Magnetization steps of spins 3/2 on a doubly bridged pair of tetrahedra

All 8 sites have spin s = 3/2. H = Σ J Sᵢ·Sⱼ over 14 bonds:
J = 1 on 1–2, 1–3, 1–4, 2–3, 2–4, 3–4, 3–6, 4–5, 5–6, 5–7, 5–8, 6–7, 6–8, 7–8
Bound the lowest energy E(S) of each total spin. With M the total Sᶻ, which M are provably the ground state's in H − hM?

Bounds on E(S) are rounded outwards (lower ones down, upper ones up). Gaps, steps and percentages come from the printed numbers.

The polarized state has E(12) = 14×2.25 = 31.5. A magnon Σ uᵢS⁻ᵢ lowers this by ε if εuᵢ = Σⱼ J sⱼ(uᵢ − uⱼ). Here Σⱼ J sⱼ is 4.5 on {1,2,7,8} and 6 on {3,4,5,6}, which leads to ε(ε − 6)⁴(ε − 9)(ε² − 9ε + 9) = 0. The largest ε is 9. With each spin split into 2s spins 1/2, magnons are bosons whose hard cores and SᶻSᶻ repulsion (J > 0) only raise the energy, so E(12 − k) ≥ 31.5 − 9k, and ε is the saturation field. A mode with this ε has u = 1 on {3,5} and −1 on {4,6}, and 0 elsewhere.

For S = 6, split H − 3M into solvable pieces, whose minima add up to a lower bound. S(A) sums the spins on the sites A, and a ⊗ b → c gives the sizes of two spins and of their sum. M′ is a piece's own M:
  S₃·S₆ is least at 3/2 ⊗ 3/2 → 0: −3.75; likewise S₄·S₅
  0.5 S(1,2,3,4)² − 3M′ is least at spin 2: 0.5×6 − 3×2 = −3; likewise S(5,6,7,8)²
The pieces' fields total 3 on every site. Subtract the squares' s(s+1) terms, 15. The sum is −2×3.75 − 2×3 − 15 = −28.5, so at M = S, E(S) ≥ −28.5 + 3S.

A moment bound minimizes ⟨H⟩ requiring only ⟨O†O⟩ ≥ 0 for spin polynomials O of a given degree (at degree 3, scalars and vectors on connected sites), and that S² acts as S(S+1) in the moments used. From degree 2 it also uses two facts about a sector's lowest state: ⟨[H, Sᵢ·Sⱼ×Sₖ]⟩ = 0, and ⟨[O, [H, O]]⟩ ≥ 0 for O = Σ c Sᵢ·Sⱼ. At S = 6 the sizes are 7 (<0.1 s), 67 (<0.1 s) and 278 (0.1 s) moments. Certified bounds on E(S), with the pieces retuned for each S:
S | multiplets | magnons ≥ | pieces ≥ | degree 1 ≥ | degree 2 ≥ | degree 3 ≥ | trial ≤
11 | 7 | 22.500 | 22.500 | 14.002 | 22.419 | 22.499 | 22.500
10 | 28 | 13.500 | 13.500 | 6.879 | 14.316 | 14.457 | 14.460
9 | 84 | 4.500 | 6.500 | 0.757 | 7.185 | 7.374 | 7.388
8 | 202 | −4.500 | −0.500 | −4.364 | 1.021 | 1.245 | 1.271
7 | 406 | −13.500 | −5.500 | −8.501 | −4.191 | −3.968 | −3.901
6 | 700 | −22.500 | −10.500 | −12.001 | −8.459 | −8.291 | −8.234
5 | 1044 | −31.500 | −13.500 | −15.001 | −11.678 | −11.468 | −11.320
4 | 1351 | −40.500 | −16.500 | −17.501 | −14.296 | −14.112 | −14.032
3 | 1505 | −49.500 | −18.500 | −19.501 | −16.377 | −16.233 | −16.088
2 | 1400 | −58.500 | −20.500 | −21.001 | −17.938 | −17.835 | −17.785
1 | 1000 | −67.500 | −21.500 | −22.001 | −18.978 | −18.922 | −18.804
0 | 364 | −76.500 | −22.500 | −22.501 | −19.501 | −19.501 | −19.499

Relative to the spectrum's width, about 31.5 + 19.499 = 50.999, the worst gaps to the trial energies are 112% for magnons (at S = 0), 5.9% for pieces (at S = 0), 17% for degree 1 (at S = 11), 0.70% for degree 2 (at S = 5) and 0.29% for degree 3 (at S = 5).

M = S is lowest wherever its trial energy − hS is below the lower bound − hS′ of every other spin S′. That proves these steps below saturation:
  M = 0 between h = 0 and −18.922 + 19.499 = 0.577
  M = 1 between h = −18.804 + 19.501 = 0.697 and −17.835 + 18.804 = 0.969
  M = 2 between h = −17.785 + 18.922 = 1.137 and −16.233 + 17.785 = 1.552
  M = 3 between h = −16.088 + 17.835 = 1.747 and −14.112 + 16.088 = 1.976
  M = 4 between h = −14.032 + 16.233 = 2.201 and −11.468 + 14.032 = 2.564
  M = 5 between h = −11.32 + 14.112 = 2.792 and −8.291 + 11.32 = 3.029
  M = 6 between h = −8.234 + 11.468 = 3.234 and −3.968 + 8.234 = 4.266
  M = 7 between h = −3.901 + 8.291 = 4.39 and 1.245 + 3.901 = 5.146
  M = 8 between h = 1.271 + 3.968 = 5.239 and 7.374 − 1.271 = 6.103
  M = 9 between h = 7.388 − 1.245 = 6.143 and 14.457 − 7.388 = 7.069
  M = 10 between h = 14.46 − 7.374 = 7.086 and 22.5 − 14.46 = 8.04
  M = 11 between h = 22.5 − 14.457 = 8.043 and 31.5 − 22.5 = 9
The widest of these, at 1/2 of the full M, spans 11% of the saturation field.